Order of two Bloch levels at Z in a tetragonal lattice with space group P4/mmm

A particle in the infinite continuum has H = −∇² + V, with

V = −0.1 C₁ − 0.2 C₂ + 0.2 C₃
C₁ = cos x + cos y
C₂ = cos z
C₃ = cos x cos y cos z

The coordinates are the phases bᵢ·r of the cell's reciprocal basis, so ∇² = ∂x² + ∂y² + 1.5∂z², with energies in units of ħ²b₁²/2m. Reciprocal vectors G = (h, j, l) have integer entries, and |G|² = h² + j² + 1.5l².

At Bloch vector k = (0, 0, 1/2), sector A is even under (x, y, z) → (−x, y, z), (−y, −x, z) and (x, y, −z). Sector B is even under (−x, y, z) and (−y, −x, z), and odd under (x, y, −z). Bound their lowest levels, E_A and E_B, and Δ = E_B − E_A.

Bounds are rounded outwards (lower ones down, upper ones up). Percentages, and bounds on Δ for this V, come from the printed numbers.

Term by term V ≥ −(0.1×2 + 0.2×1 + 0.2×1) = −0.6, and subdividing the cell proves V ≥ v = −0.401.

Sector A has symmetrized waves of kinetic energy 0.375, 1.375, 2.375, …, of which nine are needed.

function | kinetic energy t | mean square
f₁ = cos(z/2) | 0.375 | 1/2
f₂ = cos x cos(z/2) + cos y cos(z/2) | 1.375 | 1/2
f₃ = cos x cos y cos(z/2) | 2.375 | 1/8
f₄ = cos(3z/2) | 3.375 | 1/2
f₅ = cos 2x cos(z/2) + cos 2y cos(z/2) | 4.375 | 1/2
f₆ = cos x cos(3z/2) + cos y cos(3z/2) | 4.375 | 1/2
f₇ = cos 2x cos y cos(z/2) + cos x cos 2y cos(z/2) | 5.375 | 1/4
f₈ = cos x cos y cos(3z/2) | 5.375 | 1/8
f₉ = cos 2x cos y cos(3z/2) + cos x cos 2y cos(3z/2) | 8.375 | 1/4

C₁f₁ = f₂
C₂f₁ = (1/2) f₁ + (1/2) f₄
C₃f₁ = (1/2) f₃ + (1/2) f₈
Vf₁ = −0.1 f₁ − 0.1 f₂ + 0.1 f₃ − 0.1 f₄ + 0.1 f₈
C₁f₂ = f₁ + 2 f₃ + (1/2) f₅
C₂f₂ = (1/2) f₂ + (1/2) f₆
C₃f₂ = (1/4) f₂ + (1/4) f₆ + (1/4) f₇ + (1/4) f₉
Vf₂ = −0.1 f₁ − 0.05 f₂ − 0.2 f₃ − 0.05 f₅ − 0.05 f₆ + 0.05 f₇ + 0.05 f₉

So f₁ has energy θ = 0.375 − 0.1 = 0.275, and squared couplings (after normalization) w₂ = 0.1² = 0.01, w₃ = 0.1²/4 = 0.0025, w₄ = 0.1² = 0.01 and w₈ = 0.1²/4 = 0.0025. Orthogonal to f₁ and f₂, H ≥ t + v ≥ 2.375 − 0.401 = 1.974. So E = 0.2604 is a lower bound if the Schur complement of H − E on f₁ and f₂ is nonnegative. Each other function lowers that by at most the product of its couplings over t + v − E, which leaves 1/2 × [[a, b], [b, c]], with
a = 0.0146 − 0.0025/1.7136 − 0.01/2.7136 − 0.0025/4.7136 ≥ 0.00892
c = 1.0646 − 0.01/1.7136 − 0.005/3.7136 − 0.00125/4.7136 − 0.00125/7.7136 ≥ 1.05699
|b| = |−0.1 + 0.005/1.7136| ≤ 0.09709
As a > 0 and ac ≥ b², E_A ≥ 0.2604. From above, f₁ + u f₂ has energy (0.275 − 0.2 u + 1.325 u²)/(1 + u²), and u = 0.094 gives E_A ≤ 0.2656.

Sector B starts at t = 0.375, 1.375, 2.375, …, of which nine are needed.

function | t | mean square
g₁ = sin(z/2) | 0.375 | 1/2
g₂ = cos x sin(z/2) + cos y sin(z/2) | 1.375 | 1/2
g₃ = cos x cos y sin(z/2) | 2.375 | 1/8
g₄ = sin(3z/2) | 3.375 | 1/2
g₅ = cos 2x sin(z/2) + cos 2y sin(z/2) | 4.375 | 1/2
g₆ = cos x sin(3z/2) + cos y sin(3z/2) | 4.375 | 1/2
g₇ = cos 2x cos y sin(z/2) + cos x cos 2y sin(z/2) | 5.375 | 1/4
g₈ = cos x cos y sin(3z/2) | 5.375 | 1/8
g₉ = cos 2x cos y sin(3z/2) + cos x cos 2y sin(3z/2) | 8.375 | 1/4

C₁g₁ = g₂
C₂g₁ = −(1/2) g₁ + (1/2) g₄
C₃g₁ = −(1/2) g₃ + (1/2) g₈
Vg₁ = 0.1 g₁ − 0.1 g₂ − 0.1 g₃ − 0.1 g₄ + 0.1 g₈
C₁g₂ = g₁ + 2 g₃ + (1/2) g₅
C₂g₂ = −(1/2) g₂ + (1/2) g₆
C₃g₂ = −(1/4) g₂ + (1/4) g₆ − (1/4) g₇ + (1/4) g₉
Vg₂ = −0.1 g₁ + 0.05 g₂ − 0.2 g₃ − 0.05 g₅ − 0.05 g₆ − 0.05 g₇ + 0.05 g₉

Here θ = 0.375 + 0.1 = 0.475, and w₂ = 0.1² = 0.01, w₃ = 0.1²/4 = 0.0025, w₄ = 0.1² = 0.01 and w₈ = 0.1²/4 = 0.0025. Keeping g₁ and g₂, with E = 0.4576 below 2.375 − 0.401:
a = 0.0174 − 0.0025/1.5164 − 0.01/2.5164 − 0.0025/4.5164 ≥ 0.01122
c = 0.9674 − 0.01/1.5164 − 0.005/3.5164 − 0.00125/4.5164 − 0.00125/7.5164 ≥ 0.95894
|b| = |−0.1 − 0.005/1.5164| ≤ 0.1033
As a > 0 and ac ≥ b², E_B ≥ 0.4576. From above, g₁ + u g₂ has energy (0.475 − 0.2 u + 1.425 u²)/(1 + u²), and u = 0.1 gives E_B ≤ 0.4647.

So far 0.192 ≤ Δ ≤ 0.2043, which already puts A lower. Now let P project on a sector's n functions of least kinetic energy, listed above or not. Ritz's upper bound ignores the rest. Schur's lower bound keeps the couplings to them, but lowers V to −0.401 among them. Aronszajn's lowers W = V + 0.401 ≥ 0 to WP(PWP)⁻¹PW, and also bounds the second level, which Temple's inequality needs.

sector | n | Ritz (upper) | Schur | Aronszajn | Temple | (upper − best lower)/splitting | time
A | 1 | 0.275 | 0.255 | 0.256 | 0.241 | 9.6% | 5 ms
A | 3 | 0.2648 | 0.2604 | 0.2605 | 0.2525 | 2.2% | 5 ms
A | 8 | 0.2609450 | 0.2609402 | 0.2609402 | 0.2609071 | 0.0024% | 5 ms
A | 18 | 0.26094047 | 0.26094043 | 0.26094043 | 0.26094011 | 2.0×10⁻⁵% | 5 ms
B | 1 | 0.475 | 0.449 | 0.450 | 0.428 | 13% | 5 ms
B | 3 | 0.4628 | 0.4584 | 0.4585 | 0.4504 | 2.2% | 5 ms
B | 8 | 0.4590168 | 0.4590114 | 0.4590115 | 0.4589715 | 0.0027% | 5 ms
B | 18 | 0.45901175 | 0.45901172 | 0.45901172 | 0.45901143 | 1.5×10⁻⁵% | 6 ms

Hence 0.19807125 ≤ Δ ≤ 0.19807132, and A is lower. Among all the levels at this k (uncertified), E_A is band 1 and E_B is band 2.

First-order perturbation theory gives Δ = 0.2. Second order gives 0.275 − 0.01/1 − 0.0025/2 − 0.01/3 − 0.0025/5 ≈ 0.25992 for A, which is provably too low, by about 0.52% of |Δ|. For B it gives 0.475 − 0.01/1 − 0.0025/2 − 0.01/3 − 0.0025/5 ≈ 0.45992, which is provably too high, by about 0.46% of |Δ|.

By Hellmann–Feynman, ⟨C⟩ is a level's slope in that term's amplitude. The means in the converged states are uncertified, and the last column is proved.

term | mean in f₁ | in state A | in g₁ | in state B | Δ without the term
C₁ | 0 | 0.18 | 0 | 0.22 | [0.200, 0.201]
C₂ | 1/2 | 0.53 | −1/2 | −0.47 | [−0.00197, −0.00196]
C₃ | 0 | −0.01 | 0 | −0.02 | [0.199, 0.200]

Removing C₂ reverses the order.